Two-dimensional H in a harmonic well and in an electric field of 0.08, odd in x: a lower bound from the local energy, built term by term

An electron moves in the xz plane at distance r from a nucleus of charge 1 fixed at the origin. A harmonic trap centred on the origin has frequency 0.15 along z and 0 across. An electric field of 0.08 is parallel to z. E is the lowest level that is odd in x. In atomic units
  H = −∇²/2 + V, with V = −1/r + 2z/25 + 9z²/800.
A large variational calculation gives E ≈ −0.251415 (computed). The task is to prove a lower bound without a basis set.

The configurations are |z| ≤ r. The lowest state is unique and has no nodes beyond those that its symmetry forces, so it is χ times a function of r and z, where χ = x. As ∇²χ = 0, ∇²(χf) = χΔf, where Δf = ∇²f + 2∇χ·∇f/χ. Then
  |∇r|² = 1, |∇z|² = 1, ∇r·∇z = z/r, Δr = 3/r, Δz = 0.

The local energy of φ = χ exp(−S) is
  W = Hφ/φ = V + ΔS/2 − |∇S|²/2.
For any state ψ of this form, integration by parts gives ⟨ψ|H − W|ψ⟩ = ∫|∇ψ − ψ∇φ/φ|²/2 ≥ 0, so E ≥ inf W (Barta's inequality). Here S must be finite inside the region. It may have cusps, but no kink across a line, which would add a delta function to W. W is concave in the coefficients of S, so optimizing them is a convex problem with one constraint for each configuration, and only a few constraints are active. Adding a multiple of f to S changes W at the rate Δf/2 − ∇S·∇f. It can raise the best bound by at most its coefficient times the sum of these rates, weighted by the active constraints' Lagrange multipliers. Limits are for ε → 0⁺. Where W diverges, the constraint is that its leading coefficient is not negative, and the rates are those of that coefficient. The rates use the printed coefficients. Multipliers and optimized values are only computed. The multipliers add up to 1, apart from those where W diverges, and negligible ones are left out. “Proved” means that W ≥ the bound, with its denominators cleared, was verified rigorously for all configurations by Bernstein subdivision. Proved bounds are rounded down, and the gaps and their percentages come from the bounds and E as printed.

Start with S = αr + βz, for which
  W = (3α − 2)/(2r) − α²/2 − β²/2 − αβz/r + 2z/25 + 9z²/800.
With β = 0 and α = 0.67, E ≥ −0.367 is proved, which leaves a gap of 0.12 to the computed E.
At the optimum, the active constraints are:
  (1) r = 1/ε + 3, z = −3 (far away, at 90° to +z): W → −α²/2 − β²/2 − 111/800, multiplier 1
  (2) r = ε, z = 0 (at the origin, at 90° to +z): εW → 3α/2 − 1, multiplier 0.44
Constraint (1) lies on r = 1/ε + ℓ, z = −ℓ for some ℓ, where
  W → −α²/2 − β²/2 − 2ℓ/25 + 9ℓ²/800.

Each new term comes from a scan of simple ones, with constants sized from the variational wave function. Every candidate in turn is added, with all the coefficients roughly optimized, and one is picked by how much of the gap it closes, with a penalty for a long Δf. The other candidates shown are sampled afterwards, favouring those that gain, but leaving out any that beat it or nearly tie. Pairs of the candidates shown are tried too, though some may be skipped. A pair is kept only if it looks clearly better than those tried that include the term picked and have no tiny coefficient. The search also tries dropping a term that it added earlier, or changing any constant in it. These tries are reported only when they are adopted.

Round 1. About 45 candidates are tried for a term γf, including these:
  f = z³/(10 + r), Δf = 6z/(10 + r) − 9z³/(r(10 + r)²) + 2z³/(10 + r)³.
  f = 1/(5 + r + z), Δf = −3/(r(5 + r + z)²) + 4/(5 + r + z)³ + 4z/(r(5 + r + z)³).
  f = z², Δf = 2.
  f = ln(2 + z²), Δf = 2/(2 + z²) − 4z²/(2 + z²)².
  f = r²/(3 + r), Δf = 8/(3 + r) − 7r/(3 + r)² + 2r²/(3 + r)³.
  f = r² − z², Δf = 6. It makes ε²W → −2γ² at r = 1/ε, z = 0, so γ = 0.
With all the coefficients optimized again:
  f | rates at (1), (2) | weighted sum | best γ | bound
  z³/(10 + r) | 0, 0 | 0 | no gain (meaning under about 1% of what is left to gain)
  1/(5 + r + z) | 0, −0.06 | −0.026 | −2.9 | −0.327
  z² | 1, 0 | 1 | 0.024 | −0.342
  ln(2 + z²) | −0.058, 0 | −0.058 | −0.24 | −0.355
  r²/(3 + r) | −0.67, 0 | −0.67 | −0.36 | −0.291
Keep r²/(3 + r), so that S = αr + βz + γr²/(3 + r).
With γ = −0.4, β = 0.18 and α = 0.9, E ≥ −0.292 is proved, which leaves a gap of 0.041.
At the optimum, the active constraints are:
  (1) r = 4.37, z = −2.55 (at 126° to +z): multiplier 0.85
  (2) r = 0.96, z = 0.96 (along +z): multiplier 0.15
Constraint (2) lies on r = ℓ, z = ℓ for some ℓ, where
  W = (3α − 2)/(2ℓ) + 2ℓ/25 + 9ℓ²/800 + 4γ/(3 + ℓ) − 7γℓ/(2(3 + ℓ)²) + γℓ²/(3 + ℓ)³ − (α + β + 2γℓ/(3 + ℓ) − γℓ²/(3 + ℓ)²)²/2.

Round 2. About 45 candidates are tried for a term δf, including these:
  f = ln(5 + z²), Δf = 2/(5 + z²) − 4z²/(5 + z²)².
  f = rz, Δf = 5z/r. It makes ε²W → −δ²/2 at r = 1/ε, z = 0, so δ = 0.
  f = z/(1 + r), Δf = 2z/(1 + r)³ − 5z/(r(1 + r)²).
  f = z/(5 + r²), Δf = 8r²z/(5 + r²)³ − 12z/(5 + r²)².
  f = r²/(10 + r), Δf = 8/(10 + r) − 7r/(10 + r)² + 2r²/(10 + r)³.
  f = z³/r, Δf = 6z/r − 7z³/r³.
With all the coefficients optimized again:
  f | rates at (1), (2) | weighted sum | best δ | bound
  ln(5 + z²) | −0.078, −0.18 | −0.093 | −0.054 | −0.287
  z/(1 + r) | 0.021, −0.76 | −0.096 | −0.078 | −0.285
  z/(5 + r²) | 0.00097, −0.25 | −0.037 | −0.17 | −0.286
  r²/(10 + r) | −0.0272, 0.185 | 0.0046 | no gain
  z³/r | −0.78, −2.2 | −0.99 | −0.0048 | −0.287
Keep z/(1 + r), so that S = αr + βz + γr²/(3 + r) + δz/(1 + r).
With δ = −0.08, γ = −0.4, β = 0.23 and α = 0.884, E ≥ −0.286 is proved, which leaves a gap of 0.035.
At the optimum, the active constraints are:
  (1) r = 2.7, z = −1.7 (at 129° to +z): multiplier 0.69
  (2) r = 1/ε + 3.6, z = −3.6 (far away, at 90° to +z): W → −α²/2 − αγ − β²/2 − γ²/2 − 711/5000, multiplier 0.24
  (3) r = 1, z = 1 (along +z): multiplier 0.07

Round 3. About 45 candidates are tried for a term ηf, including these:
  f = z².
  f = r², Δf = 8. It makes ε²W → −2η² at r = 1/ε, z = 0, so η = 0.
  f = z³/r.
  f = z/(50 + r²), Δf = 8r²z/(50 + r²)³ − 12z/(50 + r²)².
With all the coefficients optimized again:
  f | rates at (1), (2), (3) | weighted sum | best η | bound
  z² | 0.46, 2.7, −0.84 | 0.91 | 0.011 | −0.279
  z³/r | −0.81, 0, −2.3 | −0.72 | −0.0035 | −0.284
  z/(50 + r²) | 0.0044, 0, −0.020 | 0.0016 | 1.1 | −0.284
Keep z², so that S = αr + βz + γr²/(3 + r) + δz/(1 + r) + ηz².
With η = 0.01, δ = −0.16, γ = −0.35, β = 0.268 and α = 0.855, E ≥ −0.28 is proved, which leaves a gap of 0.029.
At the optimum, the active constraints are:
  (1) r = 2.5, z = −2.34 (at 159° to +z): multiplier 0.56
  (2) r = 1/ε + 3.4, z = −3.4 (far away, at 90° to +z): W → −0.5α² − αγ − 0.5β² + 6.8βη − 0.5γ² − 23.12η² + η − 0.14195, multiplier 0.28
  (3) r = 1.27, z = 1.27 (along +z): multiplier 0.16

Round 4. About 40 candidates are tried for a term ζf, including these:
  f = ln(5 + r − z), Δf = 3/(r(5 + r − z)) − 2/(5 + r − z)² + 2z/(r(5 + r − z)²).
  f = ln(2 + r + z), Δf = 3/(r(2 + r + z)) − 2/(2 + r + z)² − 2z/(r(2 + r + z)²).
  f = r²/(10 + r).
  f = z²/(3 + r)², Δf = 2/(3 + r)² − 14z²/(r(3 + r)³) + 6z²/(3 + r)⁴.
With all the coefficients optimized again:
  f | rates at (1), (2), (3) | weighted sum | best ζ | bound
  ln(5 + r − z) | −0.038, 0, 0.24 | 0.017 | 2.1 | −0.2607
  ln(2 + r + z) | 0.24, 0, −0.25 | 0.094 | 0.21 | −0.2737
  r²/(10 + r) | 0.12, −0.51, 0.12 | −0.056 | −0.14 | −0.2755
  z²/(3 + r)² | −0.071, 0, −0.14 | −0.062 | −0.43 | −0.2678
Keep ln(5 + r − z), so that S = αr + βz + γr²/(3 + r) + δz/(1 + r) + ηz² + ζ ln(5 + r − z).
With ζ = 2.2, η = 0.036, δ = 0.02, γ = 0.16, β = 0.584 and α = 0.23, E ≥ −0.2612 is proved, which leaves a gap of 0.0098.
At the optimum, the active constraints are:
  (1) r = 5.5, z = −2.3 (at 115° to +z): multiplier 0.398
  (2) r = 3.16, z = −3.16 (along −z): multiplier 0.35
  (3) r = 2.05, z = 0.67 (at 71° to +z): multiplier 0.25
  (4) r = 0.1, z = −0.1 (along −z): multiplier 0.002
  (5) r = ε, z = 0 (at the origin, at 90° to +z): εW → 1.5α + 0.3ζ − 1, multiplier 0.0077
Constraint (2) lies on r = ℓ, z = −ℓ for some ℓ, where
  W = (3α − 2)/(2ℓ) + η − 2ℓ/25 + 9ℓ²/800 + 5δ/(2(1 + ℓ)²) − δℓ/(1 + ℓ)³ + 4γ/(3 + ℓ) − 7γℓ/(2(3 + ℓ)²) + γℓ²/(3 + ℓ)³ + 3ζ/(2ℓ(5 + 2ℓ)) − 2ζ/(5 + 2ℓ)² − (α − β + 2ηℓ − δ/(1 + ℓ) + δℓ/(1 + ℓ)² + 2γℓ/(3 + ℓ) − γℓ²/(3 + ℓ)² + 2ζ/(5 + 2ℓ))²/2.

Round 5. The term z/(1 + r) now adds little, as the others alone can reach −0.2609.
Drop it, so that S = αr + βz + γr²/(3 + r) + ηz² + ζ ln(5 + r − z).
With ζ = 2, η = 0.035, γ = 0.13, β = 0.562 and α = 0.277, E ≥ −0.2613 is proved, which leaves a gap of 0.0099.
At the optimum, the active constraints are:
  (1) r = 5.9, z = −2.3 (at 113° to +z): multiplier 0.4
  (2) r = 3.15, z = −3.15 (along −z): multiplier 0.35
  (3) r = 2, z = 0.8 (at 66° to +z): multiplier 0.23
  (4) r = 0.4, z = −0.4 (along −z): multiplier 0.02

Round 6. About 40 candidates are tried for a term δf, including these:
  f = z²/(10 + r), Δf = 2/(10 + r) − 7z²/(r(10 + r)²) + 2z²/(10 + r)³.
  f = z²/r, Δf = 2/r − 5z²/r³.
  f = ln(20 + z²), Δf = 2/(20 + z²) − 4z²/(20 + z²)².
  f = z³/(1 + r), Δf = 6z/(1 + r) − 9z³/(r(1 + r)²) + 2z³/(1 + r)³.
  f = z³/(10 + r).
With all the coefficients optimized again:
  f | rates at (1), (2), (3), (4) | weighted sum | best δ | bound
  z²/(10 + r) | 0.072, −0.15, 0.0037, 0.049 | −0.022 | −0.37 | −0.2577
  z²/r | 0.20, −0.86, −0.027, −4.2 | −0.31 | −0.013 | −0.2596
  ln(20 + z²) | 0.030, −0.071, 0.0014, 0.031 | −0.012 | −0.25 | −0.2594
  z³/(1 + r) | −1.0, 2.0, 0.37, −0.37 | 0.38 | 0.00096 | −0.2608
  z³/(10 + r) | −0.46, 0.34, 0.10, −0.088 | −0.044 | no gain
Keep z²/(10 + r), so that S = αr + βz + γr²/(3 + r) + ηz² + ζ ln(5 + r − z) + δz²/(10 + r).
With δ = −0.4, ζ = 2.3, η = 0.068, γ = 0.18, β = 0.594 and α = 0.217, E ≥ −0.2579 is proved, which leaves a gap of 0.0065.
At the optimum, the active constraints are:
  (1) r = 4.71, z = −3.44 (at 137° to +z): multiplier 0.5
  (2) r = 2.25, z = 0.13 (at 87° to +z): multiplier 0.47
  (3) r = 0.47, z = −0.47 (along −z): multiplier 0.03

Round 7. About 35 candidates are tried for a term κf, including these:
  f = z/(20 + r²), Δf = 8r²z/(20 + r²)³ − 12z/(20 + r²)².
  f = z/(3 + r), Δf = 2z/(3 + r)³ − 5z/(r(3 + r)²).
  f = r²/(10 + r).
  f = 1/(5 + r − z), Δf = −3/(r(5 + r − z)²) + 4/(5 + r − z)³ − 4z/(r(5 + r − z)³).
  f = z³/r², Δf = 6z/r² − 12z³/r⁴.
  f = z/(5 + r²).
  f = 1/(0.5 + r + z), Δf = −3/(r(0.5 + r + z)²) + 4/(0.5 + r + z)³ + 4z/(r(0.5 + r + z)³).
With all the coefficients optimized again:
  f | rates at (1), (2), (3) | weighted sum | best κ | bound
  z/(20 + r²) | 0.0056, −0.013, 0.030 | −0.0024 | −1.5 | −0.2548
  z/(3 + r) | 0.032, −0.062, 0.31 | −0.0038 | −0.26 | −0.2571
  r²/(10 + r) | −0.048, 0.051, 0.33 | 0.0099 | 0.18 | −0.2566
  1/(5 + r − z) | 0.0040, −0.00085, −0.045 | 0.00025 | 2.6 | −0.2572
  z³/r² | 0.11, 0.074, 6.9 | 0.30 | 0.0031 | −0.2570
  z/(5 + r²) | 0.0025, −0.033, 0.18 | −0.0089 | −0.14 | −0.2569
  1/(0.5 + r + z) | 0.056, 0.13, −13 | −0.30 | −0.0050 | −0.2571
Keep z/(20 + r²), so that S = αr + βz + γr²/(3 + r) + ηz² + ζ ln(5 + r − z) + δz²/(10 + r) + κz/(20 + r²).
With κ = −1.5, δ = −0.44, ζ = 1.6, η = 0.0679, γ = 0.11, β = 0.563 and α = 0.3486, E ≥ −0.255 is proved, which leaves a gap of 0.0036.

In all, S = 0.3486r + 0.563z + 0.11r²/(3 + r) + 0.0679z² + 1.6 ln(5 + r − z) − 0.44z²/(10 + r) − 1.5z/(20 + r²)
gives E ≥ −0.255. The gap is 3.1% of the first one. Optimized, all the terms give −0.2548, and leaving out one that was added earlier would give:
  without r²/(3 + r): −0.2562
  without z²: −0.276
  without ln(5 + r − z): −0.2689
  without z²/(10 + r): −0.2609